Ground-state phase diagram of the Ising model on the Shastry–Sutherland lattice

The infinite Shastry–Sutherland lattice has sites (1,−2), (−2,−1), (2,1), (−1,2), repeated with periods (6,0) and (0,6), with metric R² = x² + y². Each site has a spin σ = ±1, and H = Σ J σᵢσⱼ, counting each pair once, with couplings labelled by symmetry class.

class | R² | example | pairs per site
1 | 8 | (4,−1) to (2,1) | 1/2
2 | 10 | (2,1) to (−1,2) | 2
5 | 34 | (1,−2) to (−4,1) | 2
6 | 36 | (−4,1) to (2,1) | 2

Bound the ground-state energy per site, E₀, for all real J₁, J₂, J₅ and J₆.

With spatial averages C = ⟨σᵢσⱼ⟩, the energy per site is E = (1/2)J₁C₁ + 2J₂C₂ + 2J₅C₅ + 2J₆C₆. An inequality that holds in every state of a small cluster can be averaged over all the cluster's symmetry images. That makes it a linear constraint on these moments in any configuration, periodic or not. Below, a, b, c, … are the values on a cluster's sites, in order, and brackets give the classes of their pairs.

On the triangle a (4,−1), b (2,1), c (−1,2) [ab in class 1; bc in 2; ac in 5], ⟨(a−b+c)²⟩ = 3 − 2C₁ − 2C₂ + 2C₅ ≥ 1, as the sum is odd, so L₁ = 1 − C₁ − C₂ + C₅ ≥ 0.
On the sites of L₁, (b+c−a)² ≥ 1 gives L₂ = 1 − C₁ + C₂ − C₅ ≥ 0.
On the triangle a (1,−2), b (2,1), c (1,4) [ab, bc in 2; ac in 6], (a−b+c)² ≥ 1 gives L₃ = 1 − 2C₂ + C₆ ≥ 0.
On (−4,1), (2,1), (1,4) [bc in 2; ac in 5; ab in 6], (a−b+c)² ≥ 1 gives L₄ = 1 − C₂ + C₅ − C₆ ≥ 0.
On (1,−2), (−4,1), (1,4) [ab, bc in 5; ac in 6], (a−b+c)² ≥ 1 gives L₅ = 1 − 2C₅ + C₆ ≥ 0.
On the sites of L₅, (a+b+c)² ≥ 1 gives L₆ = 1 + 2C₅ + C₆ ≥ 0.
On the sites of L₄, (b+c−a)² ≥ 1 gives L₇ = 1 + C₂ − C₅ − C₆ ≥ 0.
On the sites of L₃, (a+b+c)² ≥ 1 gives L₈ = 1 + 2C₂ + C₆ ≥ 0.
On (2,1), (−1,2), (1,4) [bc in 1; ab, ac in 2], (b+c−a)² ≥ 1 gives L₉ = 1 + C₁ − 2C₂ ≥ 0.
On (4,−1), (−1,2), (1,4) [bc in 1; ab, ac in 5], (b+c−a)² ≥ 1 gives L₁₀ = 1 + C₁ − 2C₅ ≥ 0.
On the sites of L₁₀, (a+b+c)² ≥ 1 gives L₁₁ = 1 + C₁ + 2C₅ ≥ 0.
On the sites of L₉, (a+b+c)² ≥ 1 gives L₁₂ = 1 + C₁ + 2C₂ ≥ 0.

These enclose a polytope with 7 vertices. As E is linear, its least value at a vertex bounds E₀ from below.

vertex | k with Lₖ = 0 | C₁ | C₂ | C₅ | C₆ | E
I | 1, 2, 3, 4, 5, 7, 9, 10 | 1 | 1 | 1 | 1 | (J₁ + 4J₂ + 4J₅ + 4J₆)/2
II | 1, 2, 4, 6, 7, 8, 11, 12 | 1 | −1 | −1 | 1 | (J₁ − 4J₂ − 4J₅ + 4J₆)/2
III | 4, 7, 9, 10, 11, 12 | −1 | 0 | 0 | 1 | (4J₆ − J₁)/2
IV | 1, 2, 3, 5, 6, 8 | 1 | 0 | 0 | −1 | (J₁ − 4J₆)/2
V | 1, 3, 4, 6, 9, 11 | 0 | 1/2 | −1/2 | 0 | J₂ − J₅
VI | 2, 5, 7, 8, 10, 12 | 0 | −1/2 | 1/2 | 0 | J₅ − J₂
VII | 3, 5, 6, 8, 9, 10, 11, 12 | −1 | 0 | 0 | −1 | (−J₁ − 4J₆)/2

Periodic structures realize these:
I: σ = +1 everywhere.
II: σ = −1 only where x ≡ 1 mod 2 (4-site cell).
III: σ = −1 only where y ≡ 2 mod 3 (4-site cell).
IV: σ = −1 only where x − y ≡ 1 mod 4 (8-site cell).
V: σ = −1 only where y ≡ 1, 2, 10, 11 mod 12 (8-site cell).
VI: σ = −1 only where y ≡ 1, 4, 8, 11 mod 12 (8-site cell).
VII: σ = −1 only where 3x − y ≡ 1, 11 mod 12 (8-site cell).

As all 7 are realized, the bound is always exact. A realized vertex is a ground state wherever no adjacent vertex (in brackets) is lower, for example:
V: J₁ + 2J₂ + 6J₅ + 4J₆ ≥ 0 (I), J₁ + 4J₆ ≥ 6J₂ + 2J₅ (II), 2J₅ + 4J₆ ≥ J₁ + 2J₂ (III), J₁ + 2J₅ ≥ 2J₂ + 4J₆ (IV), 2J₅ ≥ J₁ + 2J₂ + 4J₆ (VII).
VI: J₁ + 6J₂ + 2J₅ + 4J₆ ≥ 0 (I), J₁ + 4J₆ ≥ 2J₂ + 6J₅ (II), 2J₂ + 4J₆ ≥ J₁ + 2J₅ (III), J₁ + 2J₂ ≥ 2J₅ + 4J₆ (IV), 2J₂ ≥ J₁ + 2J₅ + 4J₆ (VII).
VII: J₁ + 2J₂ + 2J₅ + 4J₆ ≥ 0 (I), J₁ + 4J₆ ≥ 2J₂ + 2J₅ (II), J₆ ≥ 0 (III), J₁ ≥ 0 (IV), J₁ + 2J₂ + 4J₆ ≥ 2J₅ (V), J₁ + 2J₅ + 4J₆ ≥ 2J₂ (VI).

The last table starts from the box in which each moment has its own range, and admits the Lₖ by cluster size. It counts the region's vertices and those that a structure realizes. The searches whose results were kept took 0.5 s.

inequalities | vertices | realized | relative volume
none | 16 | 2 | 12.0
up to 3 sites | 7 | 7 | 1.00